Anisotropic chiral Rabi model with a Kerr term: bounds on ⟨σz⟩

A doublet (σz = ±1, σ₊ = σ₋† = |↑⟩⟨↓|) couples to untruncated oscillators a and b. In units of a's quantum,
H = a†a + 0.5b†b + 2.5σz + 0.5a†²a² + 1.5(aσ₊ + a†σ₋) + 0.6(b†σ₊ + bσ₋).
Enclose ⟨σz⟩ in the lowest of the states that H connects to |0,0,↓⟩ (no quanta in a, none in b).

Bounds are rounded outwards (lower ones down, upper ones up), and pivots are rounded down. Widths come from the printed numbers.

aσ₊ annihilates |0,0,↓⟩, and b†σ₊ and a†σ₋ alternately generate |0,0,↓⟩, |0,1,↑⟩, |1,1,↓⟩, |1,2,↑⟩, |2,2,↓⟩, …. In this chain d(n) = ⟨n|H|n⟩ and β(n) = ⟨n−1|H|n⟩², counting sites from 0.
|j,j,↓⟩: d(2j) = j + 0.5j − 2.5 + 0.5j(j−1) = 0.5j² + j − 2.5, β(2j) = 2.25j.
|j,j+1,↑⟩: d(2j+1) = j + 0.5(j+1) + 2.5 + 0.5j(j−1) = 0.5j² + j + 3, β(2j+1) = 0.36(j+1).
Thus d = −2.5, 3, −1, 4.5, 1.5, 7, 5, 10.5, … and β = 0, 0.36, 2.25, 0.72, 4.5, 1.08, 6.75, 1.44, ….

The lowest state is a trial state for H + εσz, whose lowest level therefore obeys E(ε) ≤ E(0) + ε⟨σz⟩. So E(0) is needed from above, and E(±ε) from below. The state ψ = (100, −15, 15, −2, 1) has Σψ² = 10455 and Σdψ² = −25000 + 675 − 225 + 18 + 1.5 = −24530.5, and the links subtract 2(1500√0.36 + 225√2.25 + 30√0.72 + 2√4.5) ≥ 2534.3, so ⟨H⟩ ≤ (−24530.5 − 2534.3)/10455 ≤ −2.5886. Its own value of σz, (−10000 + 225 − 225 + 4 − 1)/10455 ≈ −0.956, is no bound.

For ε = 0.05, d(2j) = 0.5j² + j − 2.55 and d(2j+1) = 0.5j² + j + 3.05. For any weight q > 0, a link can lower the energy by at most qψ(n)² + (β/q)ψ(n−1)², by a completed square. So H ≥ diag R, with R(n) = d(n) − q(n) − β(n+1)/q(n+1) and q(0) = 0. The weights q(2j) = 1.5j and q(2j+1) = 1.5(j+1) give
R(2j) = 0.5j² + j − 2.55 − 1.5j − 0.24 = 0.5j² − 0.5j − 2.79,
R(2j+1) = 0.5j² + j + 3.05 − 1.5(j+1) − 1.5 = 0.5j² − 0.5j + 0.05.
Beyond site 4, R(n) ≥ R(6) = 0.21 ≥ x = −2.6368, so there the pivots of H − x, eliminated inwards by p(n) = d(n) − x − β(n+1)/p(n+1), are at least q(n). From q(5) = 4.5, rounding down:
p(4): 4.0868 − 1.08/4.5 → 3.8468
p(3): 7.1868 − 4.5/3.8468 → 6.0169
p(2): 1.5868 − 0.72/6.0169 → 1.4671
p(1): 5.6868 − 2.25/1.4671 → 4.1531
p(0): 0.0868 − 0.36/4.1531 → 0.0001
All are positive, so E(0.05) ≥ −2.6368.

For ε = −0.05, d(2j) = 0.5j² + j − 2.45 and d(2j+1) = 0.5j² + j + 2.95. The same q gives R(2j) = 0.5j² − 0.5j − 2.69 and R(2j+1) = 0.5j² − 0.5j − 0.05. Beyond site 4, R(n) ≥ R(6) = 0.31 ≥ x = −2.5411, and from q(5) = 4.5:
p(4): 4.0911 − 1.08/4.5 → 3.8511
p(3): 6.9911 − 4.5/3.8511 → 5.8226
p(2): 1.5911 − 0.72/5.8226 → 1.4674
p(1): 5.4911 − 2.25/1.4674 → 3.9577
p(0): 0.0911 − 0.36/3.9577 → 0.0001
So E(−0.05) ≥ −2.5411.

Hence ⟨σz⟩ ≥ (−2.6368 + 2.5886)/0.05 = −0.964 and ⟨σz⟩ ≤ (−2.5886 + 2.5411)/0.05 = −0.95. With more digits in the energies:
last site kept | ε | lower | upper | width/range of σz
2 | ±0.1 | −1.02 | −0.90 | 0.060
2 | ±0.01 | −1.49 | −0.42 | 0.54
2 | ±0.001 | −6.3 | 4.4 | 5.4
4 | ±0.1 | −0.9595 | −0.9548 | 0.0024
4 | ±0.01 | −0.9605 | −0.9539 | 0.0033
4 | ±0.001 | −0.988 | −0.926 | 0.031
8 | ±0.1 | −0.9592 | −0.9551 | 0.0021
8 | ±0.01 | −0.95744 | −0.95703 | 2.1e-4
8 | ±0.001 | −0.957258 | −0.957217 | 2.1e-5

The curvature −E″(0) ≈ 0.040 adds about 0.040|ε| to the width at small ε, while errors in the energies are divided by |ε|. From the row with last site 8 and ε = ±0.001, −0.957258 ≤ ⟨σz⟩ ≤ −0.957217.